Moment hierarchy for the spin-1/2 anisotropic XY model in a field on a partly bond-decorated square-octagon lattice, J = (1, 1), η = −0.5, h = 1.2

Spins 1/2 with Pauli matrices X, Y, Z sit on the infinite square-octagon lattice with an extra site on each bond of one kind. Its 2D cell has six sites (A1 to A4, B1, B2), and B2(−1,0) is B2 shifted by (−1,0) cells. Each cell's eight bonds form two symmetry classes:
class 1, J₁ = 1: A1–A2, A1–A3, A2–A4, A3–A4 (original bonds, making squares)
class 2, J₂ = 1: A1–B1, A2–B2, A3–B2(−1,0), A4–B1(0,1) (making three-site paths)
H = Σ J (XᵢXⱼ + η YᵢYⱼ) − h Σ Zᵢ counts each bond once, with η = −0.5 and h = 1.2. Bound the ground-state energy per site, e.

Bounds and proved ranges are rounded outwards (lower ends down, upper ends up), and a tiny safety margin can shift even round values. Gaps and percentages come from the printed numbers.

Let x₁, x₂ be the means of ⟨XX⟩ over each class, y₁, y₂ those of ⟨YY⟩ over each class and m(A), m(B) those of ⟨Z⟩ over each letter's sites. Then e = (2/3)x₁ + (2/3)x₂ − (1/3)y₁ − (1/3)y₂ − 0.8 m(A) − 0.4 m(B). Squares give a first bound. Products are symmetrized, so that anticommuting strings cancel, and a string outside H is bounded by ±1.
Call A1 site 0 and A2, A3, B1 sites 1 to 3, with T₁ = X₀X₁+X₀X₂, T₂ = X₀X₃, T₃ = Y₀Y₁+Y₀Y₂, T₄ = Y₀Y₃ and T₅ = Z₀. For V = −1.83 − 0.41 T₁ − 0.46 T₂ + 0.21 T₃ + 0.38 T₄ + T₅,
  0 ≤ V² = 3.3489 + 1.5006 T₁ + 1.6836 T₂ − 0.7686 T₃ − 1.3908 T₄ − 3.66 T₅ + 0.1681 T₁² + 0.3772 T₁T₂ − 0.1722 T₁T₃ − 0.3116 T₁T₄ − 0.82 T₁T₅ + 0.2116 T₂² − 0.1932 T₂T₃ − 0.3496 T₂T₄ − 0.92 T₂T₅ + 0.0441 T₃² + 0.1596 T₃T₄ + 0.42 T₃T₅ + 0.1444 T₄² + 0.76 T₄T₅ + T₅².
On average T₁ = 2x₁, T₂ = x₂, T₃ = 2y₁, T₄ = y₂, T₅ = m(A), T₁² ≤ 4, T₁T₂ ≤ 2, T₁T₃ ≥ −2, T₁T₄ = 0, T₁T₅ = 0, T₂² = 1, T₂T₃ = 0, T₂T₄ ≥ −1, T₂T₅ = 0, T₃² ≤ 4, T₃T₄ ≤ 2, T₃T₅ = 0, T₄² = 1, T₄T₅ = 0 and T₅² = 1, so 3.0012 x₁ + 1.6836 x₂ − 1.5372 y₁ − 1.3908 y₂ − 3.66 m(A) ≥ −7.3213.
Call B1 site 0 and A1, A4(0,−1) sites 1 to 2, with T₁ = X₀X₁+X₀X₂, T₂ = Y₀Y₁+Y₀Y₂ and T₃ = Z₀. For V = −1.27 − 0.38 T₁ + 0.03 T₂ + T₃,
  0 ≤ V² = 1.6129 + 0.9652 T₁ − 0.0762 T₂ − 2.54 T₃ + 0.1444 T₁² − 0.0228 T₁T₂ − 0.76 T₁T₃ + 0.0009 T₂² + 0.06 T₂T₃ + T₃².
On average T₁ = 2x₂, T₂ = 2y₂, T₃ = m(B), T₁² ≤ 4, T₁T₂ ≥ −2, T₁T₃ = 0, T₂² ≤ 4, T₂T₃ = 0 and T₃² = 1, so 1.9304 x₂ − 0.1524 y₂ − 2.54 m(B) ≥ −3.2397.
Multiplying by 0.2168 and 0.1562 and adding gives e ≥ −2.0933 + R, with the remainder R = 0.01601 x₁ + 0.00014 x₂ − 0.00007 y₁ − 0.00801 y₂ − 0.00652 m(A) − 0.00326 m(B) (rounded away from zero). Since x₁ ≥ −1, x₂ ≥ −1, y₁ ≤ 1, y₂ ≤ 1, m(A) ≤ 1 and m(B) ≤ 1, R ≥ −0.03401. So e ≥ −2.1274.

Any state bounds e from above. These repeat a unit along the given cell vectors, perhaps with commuting or disjoint gates on top, so that interval arithmetic can evaluate them on the infinite lattice.
optimized unit | repeated by | e ≤
six unentangled spins | (1,0) (0,1) | −1.6104
six spins with 8 commuting gates exp(−iθSᶻSᶻ), one a bond, in local axes | (1,0) (0,1) | −1.7050
one 12-site cluster | (1,1) (1,−1) | −1.6917
two 12-site clusters joined by five 4-site and one 2-site gate | (2,−2) (1,1) | −1.7221

The matrix ⟨P†Q⟩ over any list of operators is positive semidefinite in every state. A ground state averaged over symmetries keeps its energy, so entries can be equated under translations and 8 point operations, and many vanish or coincide by spin symmetries and time reversal. Optimizing over the remaining entries, or moments, is a semidefinite program, whose dual certificate is verified in interval arithmetic. Lists are centred on A1 and B1, with 1 included, and reach is the sum of an operator's sites' distances from the centre, in bonds. For example, with A1, A2, B1, A3 as sites 0 to 3, the matrix's real part includes
P \ Q | X₀ | X₁ | X₂ | iZ₀Y₂ | iZ₀Y₃
X₀ | 1 | x₁ | x₂ | y₂ | y₁
X₁ | x₁ | 1 | ⟨X₁X₂⟩ | 0 | 0
X₂ | x₂ | ⟨X₁X₂⟩ | 1 | −⟨Z₀Z₂⟩ | 0
iZ₀Y₂ | y₂ | 0 | −⟨Z₀Z₂⟩ | 1 | ⟨Y₂Y₃⟩
iZ₀Y₃ | y₁ | 0 | 0 | ⟨Y₂Y₃⟩ | 1

rung | operators added (how many at each centre) | moments | e ≥ | relative gap to −1.7221 | seconds
1 | X, Y, Z to reach 1 (12+9); H's own bond strings to reach 1 (6+4) | 25 | −1.8382 | 6.7% | <0.1
2 | X, Y, Z to reach 3 (39+39); H's own bond strings to reach 5 (26+28) | 247 | −1.8239 | 5.9% | 0.1
3 | other Pauli strings on bonds to reach 3 (56+42) | 510 | −1.7564 | 2.0% | 0.2
4 | products of spins two steps apart to reach 2 (63+45) | 954 | −1.7493 | 1.6% | 0.8
5 | three-spin products to reach 2 (81+27) | 1254 | −1.7464 | 1.4% | 2
6 | X, Y, Z to reach 5 (96+87); other Pauli strings on bonds to reach 5 (91+98); three-spin products to reach 3 (216+135) | 4330 | −1.7354 | 0.77% | 27
Three-spin products live on connected triples.

Starting from rung 5's −1.7464, each group of operators is either dropped or extended by one shell, and the extensions' gains were used to choose rung 6:
operators | e ≥ if dropped | next reach (how many) | moments | e ≥ if extended
X, Y, Z | −1.7564 | 4 (63+57) | 1810 | −1.7421
H's own bond strings | −1.7467 | 7 (44+40) | 1718 | −1.7458
other Pauli strings on bonds | −1.7520 | 5 (91+98) | 1953 | −1.7441
products of spins two steps apart | −1.7482 | 4 (135+117) | 2306 | −1.7442
three-spin products | −1.7493 | 3 (216+135) | 1783 | −1.7442
Dropping X, Y, Z costs most, 0.01 or 41% of that rung's gap. Of the extensions that were run, that of X, Y, Z gains most, 0.0043 or 18% of that rung's gap.

Rung 6 raises the −2.1274 worked out above to −1.7354, with a separate certificate that isn't printed. So −1.7354 ≤ e ≤ −1.7221, which is 0.1117 to 0.1250 below the unentangled state's −1.6104. Diagonalizing 12 sites with periods (1,1) (1,−1) gives an uncertified −1.7397, which the lower bound rules out for the infinite lattice. Minimizing and maximizing a mean under rung 5 and e ≤ −1.7221 bounds it too.
symmetry-averaged mean | rung 6, uncertified | best trial state | proved range
x₁ | −0.637 | −0.648 | −0.804 to −0.441
x₂ | −0.610 | −0.615 | −0.779 to −0.423
y₁ | 0.252 | 0.235 | not run
y₂ | 0.285 | 0.268 | not run
m(A) | 0.568 | 0.557 | not run
m(B) | 0.675 | 0.668 | 0.465 to 0.841
XX on A1–A4(0,−1) (2 steps) | 0.490 | not run | 0.179 to 0.759
XX on A1–B2 (2 steps) | 0.458 | not run | 0.211 to 0.701
XX on A1–A2(−1,0) (3 steps) | −0.455 | not run | −0.752 to −0.147
XX on A1–B1(0,1) (3 steps) | −0.437 | not run | not run
XX on A1–B2(0,−1) (4 steps) | 0.401 | not run | not run

At other values of h, rung 5 and a state with commuting gates, its repeating unit and angles chosen afresh for each row, give these bounds, beside some of the rung's uncertified means:
h | e ≥ | e ≤ | relative gap | m(A) | m(B) | XX on A1–A4(0,−1)
0.45 | −1.4366 | −1.4256 | 0.77% | 0.19 | 0.27 | 0.87
0.7 | −1.5075 | −1.4897 | 1.2% | 0.31 | 0.42 | 0.80
0.95 | −1.6108 | −1.5825 | 1.8% | 0.44 | 0.55 | 0.67
1.45 | −1.9119 | −1.8595 | 2.8% | 0.68 | 0.78 | 0.35
1.7 | −2.1006 | −2.0554 | 2.2% | 0.77 | 0.84 | 0.22
2.2 | −2.5183 | −2.4950 | 0.93% | 0.85 | 0.90 | 0.11